Casimir bounds for Fe₆Mn₅ as a ring of 10 with one edge capped

Sites 1, 2, 3, 5, 8, 10 are Fe³⁺ (s = 5/2); sites 4, 6, 7, 9, 11 are Mn³⁺ (s = 2). H = Σ J Sᵢ·Sⱼ over 12 bonds (model values, cm⁻¹):
J = 20 on 1–2, 1–10, 2–3
J = 10 on 1–11, 2–11, 3–4, 4–5, 5–6, 7–8, 8–9, 9–10
J = −4 on 6–7
Bound E₀, the lowest of its 1.5×10⁸ energies, by splitting H into solvable pieces.

Bounds are rounded outwards (lower ones down, upper ones up). Gaps, the slack and its shares come from the printed numbers.

If H is a sum of pieces, E₀ is at least the sum of their lowest eigenvalues. S(A) sums the spins on the sites A, so S(A)² = Σ s(s+1) + 2Σ Sᵢ·Sⱼ. Two such spins of sizes a and b, coupled to c (written a ⊗ b → c), have S(A)·S(B) = [c(c+1) − a(a+1) − b(b+1)]/2. Images are under (1 2)(3 10)(4 9)(5 8)(6 7).

Minimizing each bond, E₀ ≥ −3×20×(5/2)×(5/2 + 1) − 8×10×2×(5/2 + 1) − 4×2×2 = −1101. That would need S₁·S(2,10,11) = −2×8.75 − 7 = −24.5, below its minimum −20.

A star is a site with some of its neighbours. A linear program shares the couplings among stars:
  10 S₁·S(2,10,11) ≥ −10×(5/2)×(7 + 1) = −200; likewise S₂·S(1,3,11)
  10 S₃·S(2,4) ≥ −10×(5/2)×(9/2 + 1) = −137.5; likewise S₁₀·S(1,9)
  10 S₅·S(4,6) ≥ −10×(5/2)×(4 + 1) = −125; likewise S₈·S(7,9)
  −4 S₆·S₇ ≥ −4×2×2 = −16
Pairs in several pieces get their full J: 2×10 = 20 on 1–2, 1–10 (and pairs equivalent by symmetry). So E₀ ≥ −2×200 − 2×137.5 − 2×125 − 16 = −941. No weights do better: ⟨Sᵢ·Sⱼ⟩ = −6.25 on 1–2; −7.75 on 1–10, 2–3; −6 on 1–11, 2–11, 3–4, 4–5, 8–9, 9–10; −6.5 on 5–6, 7–8; 4 on 6–7 obeys all such inequalities at this energy. But it makes S(1,2,11)² = 23.5 + 2×(−6.25 − 2×6) = −13, below its minimum 0.

Adding triangles:
  5 S₁·S(2,10) ≥ −5×(5/2)×(5 + 1) = −75; likewise S₂·S(1,3)
  5 S(1,2,11)² ≥ 0
  10 S₃·S(2,4) ≥ −10×(5/2)×(9/2 + 1) = −137.5; likewise S₁₀·S(1,9)
  10 S₅·S(4,6) ≥ −10×(5/2)×(4 + 1) = −125; likewise S₈·S(7,9)
  5 S₁·S₁₀ ≥ −5×(5/2)×(5/2 + 1) = −43.75; likewise S₂·S₃
  −4 S₆·S₇ ≥ −4×2×2 = −16
Pairs in several pieces get their full J: 10 + 2×5 = 20 on 1–2, 1–10 (and pairs equivalent by symmetry). Subtract the squares' s(s+1) terms, 10×8.75 + 5×6 = 117.5. So E₀ ≥ −2×75 − 2×137.5 − 2×125 − 2×43.75 − 16 − 117.5 = −896.

S(A)², S(B)² and S(A)·S(B) commute, so mixed pieces are solvable too, bonded or not:
  −0.8 S(3,10)·S(1,2,11) + 1.95 S(1,2,11)² is least at 5 ⊗ 1 → 6: −0.8×5 + 1.95×2 = −0.1
  5.3 S₁·S(2,10,11) + 1.1 S(2,10,11)² is least at 5/2 ⊗ 6 → 7/2: 5.3×(−17.5) + 1.1×42 = −46.55 [2 images]
  2.75 S₁·S(2,10) − 0.7 S(2,10)² is least at 5/2 ⊗ 5 → 5/2: 2.75×(−15) − 0.7×30 = −62.25 [2 images]
  10 S₃·S(2,4) ≥ −10×(5/2)×(9/2 + 1) = −137.5; likewise S₁₀·S(1,9)
  10 S₅·S(4,6) ≥ −10×(5/2)×(4 + 1) = −125; likewise S₈·S(7,9)
  −1.4 S₁₁·S(1,10) + 1.375 S(1,10)² is least at 2 ⊗ 1 → 3: −1.4×2 + 1.375×2 = −0.05 [2 images]
  −4 S₆·S₇ ≥ −4×2×2 = −16
Pairs in several pieces get their full J: 2×5.3 + 3.9 + 2×2.75 = 20 on 1–2; 2.2 − 0.8 − 1.4 = 0 on 1–3, 3–11; 10 + 5.3 + 2×2.75 − 0.8 = 20 on 1–10; 5.3 + 3.9 + 2.2 − 1.4 = 10 on 1–11 (and pairs equivalent by symmetry). Subtract the squares' s(s+1) terms, 11×8.75 + 4.15×6 = 121.15. So E₀ ≥ −0.1 − 2×46.55 − 2×62.25 − 2×137.5 − 2×125 − 2×0.05 − 16 − 121.15 = −879.95.

Any state's mean energy bounds E₀ from above. A collinear state with 2, 4, 6, 8, 10 down frustrates 1–11, 6–7 and gives −3×125 − 7×50 + 16 + 50 = −659. In a coupled state Sᵢ acts as gᵢS(A) (projection theorem), with g = 1 at first. Joining A to B adds the energy K times the product S(A)·S(B), where K = Σ J gᵢgⱼ over the bonds between them:
  Align S(4,6) to 4: g = 1/2.
  Align S(7,9) to 4: g = 1/2.
  Align S(10,11) to 9/2: g = 4/9 for s = 2 and 5/9 for s = 5/2.
  S(7,9) with S₈, 4 ⊗ 5/2 → 3/2: product (3.75 − 20 − 8.75)/2 = −12.5, K = 2×10×(1/2) = 10, energy −125; g scales by (20 − 12.5)/3.75 = 2 and −1.
  S(7,8,9) with S(10,11), 3/2 ⊗ 9/2 → 3: product (12 − 3.75 − 24.75)/2 = −8.25, K = 10×(5/9) = 50/9, energy −275/6; g scales by (3.75 − 8.25)/12 = −3/8 and 11/8.
  S(4,6) with S₅, 4 ⊗ 5/2 → 3/2: product (3.75 − 20 − 8.75)/2 = −12.5, K = 2×10×(1/2) = 10, energy −125; g scales by (20 − 12.5)/3.75 = 2 and −1.
  S₂ with S(4,5,6), 5/2 ⊗ 3/2 → 4: product (20 − 8.75 − 3.75)/2 = 3.75, K = 0, energy 0; g scales by (8.75 + 3.75)/20 = 5/8 and 3/8.
  S(2,4,5,6) with S₃, 4 ⊗ 5/2 → 3/2: product (3.75 − 20 − 8.75)/2 = −12.5, K = 20×(5/8) + 10×(3/8) = 16.25, energy −203.125; g scales by (20 − 12.5)/3.75 = 2 and −1.
  S(2…6) with S(7…11), 3/2 ⊗ 3 → 9/2: product (24.75 − 3.75 − 12)/2 = 4.5, K = 10×(11/18)×(5/4) − 4×(−3/8)×(3/4) = 631/72, energy 39.4375; g scales by (3.75 + 4.5)/24.75 = 1/3 and 2/3.
  S₁ with S(2…11), 5/2 ⊗ 9/2 → 2: product (6 − 8.75 − 24.75)/2 = −13.75, K = 20×(5/12) + 20×(55/108) + 10×(11/27) = 610/27, energy −16775/54.
So E₀ ≤ −2×125 − 275/6 − 203.125 + 39.4375 − 16775/54 < −770.16, with S = 2.

method | certified E₀ | relative gap to −808.40
12 bonds | ≥ −1101.00 | 36%
+ 17 stars | ≥ −941.00 | 16%
+ 1 triangle | ≥ −896.00 | 11%
12 pieces as above | ≥ −879.95 | 8.9%
best mixed pieces found on pairs, ≤ 6 connected sites, stars or bicliques (1 s) | ≥ −878.38 | 8.7%
SDP, ⟨O†O⟩ ≥ 0 for O linear in the spins (30 moments, <0.1 s) | ≥ −973.15 | 20%
SDP, O quadratic (820 moments, 2 s) | ≥ −816.24 | 0.97%
collinear | ≤ −659.00 | 18%
coupled | ≤ −770.16 | 4.7%
matrix-product state (80 multiplets kept, S = 0, 8 s) | ≤ −808.40 | 0

Uncertified ⟨Sᵢ·Sⱼ⟩, averaged over images, in the matrix-product state (coupled state in brackets): −5.81 (−5.73) on 1–2, −7.57 (−7.41) on 1–10, −1.76 (−1.08) on 1–11, −5.28 (−4.64) on 3–4, −5.78 (−6.25) on 4–5, −6.24 (−6.25) on 5–6, 2.07 (−1.27) on 6–7. The last split's slack, −808.4 + 879.95 = 71.55, divides among its pieces by how far their means in that state (from unrounded correlations) exceed their minima:
piece | mean | minimum | share with images
10 S₃·S(2,4) | −128.5 | −137.5 | 25%
2.75 S₁·S(2,10) − 0.7 S(2,10)² | −55.6 | −62.25 | 19%
−0.8 S(3,10)·S(1,2,11) + 1.95 S(1,2,11)² | 11.4 | −0.1 | 16%
10 S₅·S(4,6) | −120.2 | −125 | 13%
−4 S₆·S₇ | −8.3 | −16 | 11%
−1.4 S₁₁·S(1,10) + 1.375 S(1,10)² | 3.4 | −0.05 | 10%
5.3 S₁·S(2,10,11) + 1.1 S(2,10,11)² | −44.2 | −46.55 | 7%
Rounding makes the shares total 101%.